One proton and three neutrons in the 0d5/2 shell with pairing and a quadrupole force: bounds on the lowest I = 4, T = 1 level

One proton and three neutrons occupy one j = 5/2 orbit, a finite basis of 12 states, as in the simplest model of ²⁰F on a ¹⁶O core. In MeV,
H = −1.5 n₀ − 0.66 n₁ − 0.1 n₂ + 0.41 n₃ + 0.5 n₄ − 0.36 n₅,
where n_J counts the pairs of angular momentum J = 0, …, 5 (isospin 1 for even J, 0 for odd). The pair energies are those of a quadrupole–quadrupole attraction, rounded, with a further 0.5 MeV of attraction for J = 0. Bound E, the lowest of the two levels with total spin I = 4 and isospin T = 1.

Bounds are rounded outwards (lower ones down, upper ones up), and the certificate's collected terms down. Gaps and percentages come from the printed numbers.

⟨H⟩ depends only on the mean n_J ≥ 0, so minimizing it under any conditions that every state obeys bounds E from below. There are 4·3/2 = 6 pairs, so E ≥ 6·(−1.5) = −9. Written as a sum over pairs, T² fixes Y = n₀ + n₂ + n₄ at T(T + 1)/2 + 3·4·2/8 = 4. Likewise I² fixes X = 2 n₁ + 6 n₂ + 12 n₃ + 20 n₄ + 30 n₅ at I(I + 1) + 4·2·j(j + 1) = 20 + 70 = 90. These sum rules give −3.72, at n₀ = 5/2, n₄ = 3/2 and n₅ = 2.

The square of the rank-k multipole operator (k = 2, …, 5) can't be negative. Recoupled into pairs, it is G_k = 4 + 2 Σ R_k(J) n_J ≥ 0, with R_k(J) = −6(−1)^J{5/2 5/2 J; 5/2 5/2 k} (a 6j symbol). The isovector one (k ≥ 1) is G′_k = 12 + 2 (Σ_(J even) − 3 Σ_(J odd)) R_k(J) n_J ≥ 0. The SO(5) quasi-spin Casimir gives n₀ = [(4 − v)(14 − v)/4 + t(t + 1) − 2]/6 at seniority v and reduced isospin t. State counting allows (v, t) = (2, 1) and (4, 1), with n₀ = 1 and 0, so n₀ ≤ 1.

Of these 10 inequalities the minimum violates four. Each step imposes the violated one that raises the bound most.
1. Imposing n₀ ≤ 1 gives E ≥ −2.01, at n₀ = 1, n₂ = 15/7, n₄ = 6/7 and n₅ = 2. In its place, G₅ (which was −1.1) would give −3.09, G₃ (which was −1.9) would give −3.12 and G′₁ (which was −1.1) would give −3.50.
2. G′₁ = 12 − (70 n₀ − 186 n₁ + 46 n₂ − 66 n₃ − 10 n₄ + 150 n₅)/35 is −8/7 there. Imposing G′₁ ≥ 0 gives E ≥ −1.93, at n₀ = 1, n₁ = 5/56, n₂ = 55/28, n₄ = 29/28 and n₅ = 107/56.
Now all 10 hold. For a certificate, subtract the conditions with rounded multipliers, collect terms, and give all 6 pairs the lowest coefficient:
H ≥ H − 1.143 (1 − n₀) − 0.07031 G′₁ − 0.8868 (Y − 4) − 0.03482 (X − 90)
≥ 4.694 − 1.104 n₀ − 1.104 n₁ − 1.104 n₂ − 0.141 n₃ − 1.104 n₄ − 1.104 n₅
≥ 4.694 − 6·1.104 ≥ −1.93.
Leaving out one group at a time, the linear program falls to −2.81 without seniority and to −2.01 without the G′_k, and can spare the even-rank G_k or the odd-rank G_k.

Trial states in this sector bound E from above. One of greatest G₂, with n_J ≈ 0.78, 0.49, 1.39, 0.07, 1.83, 1.44, gives E ≤ −1.21. The best I = 4, T = 1 vector in 7 determinants (3 ms), with n_J ≈ 0.87, 0.48, 1.21, 0.12, 1.92, 1.40, gives E ≤ −1.23. The best vector's excess of 0.70 MeV over −1.93 comes from the certificate's terms (multiplier times value in the unrounded state), led by 0.07031·6.01 for G′₁ (60%), 1.143·0.129 for (1 − n₀) (21%) and 0.963·0.124 for n₃ (17%). The other 2% is rounding.

For O of the form a†a†a† (T1) or a†a†a (T2), the three-body terms of O†O + OO† ≥ 0 cancel, which leaves 25 matrix conditions on the n_J, of size ≤ 6. Step 2 violates three, above all T2 at rank 5/2 and isospin 1/2. That one implies −9 n₀ + 40 n₁ − n₂ + 12 n₃ + 7 n₄ − 4 n₅ ≥ 0, where step 2 has −7.8, and this cut alone gives −1.81. With all 25, a minimum (uncertified) has n_J ≈ 1.00, 0.31, 1.52, 0.00, 1.48, 1.69.
conditions | E ≥ | gap | time
sum rules | −3.72 | 156% | <1 ms
linear program | −1.93 | 44% | <1 ms
+ T1 | −1.93 | 44% | 10 ms
+ T2 | −1.73 | 31% | 20 ms
Gaps to the upper bound are shares of the 1.60 MeV of binding below 0.37, the mean energy of all T = 1 states. So −1.73 ≤ E ≤ −1.23 MeV, with the lower bound from the T2 row, whose own certificate isn't printed.

Adding ⟨H⟩ ≤ −1.23 and extremizing each n_J encloses its mean in the true lowest state.
J | linear program | + T1, T2
0 | 0.39 to 1.00 | 0.55 to 1.00
1 | 0.00 to 0.83 | 0.07 to 0.63
2 | 0.51 to 2.84 | 0.87 to 2.17
3 | 0.00 to 0.51 | 0.00 to 0.46
4 | 0.77 to 2.50 | 1.25 to 2.13
5 | 1.17 to 1.92 | 1.29 to 1.71
An average state of this isospin has n₀ = 4/15, so the lowest one has at least 2.0 times as many J = 0 pairs.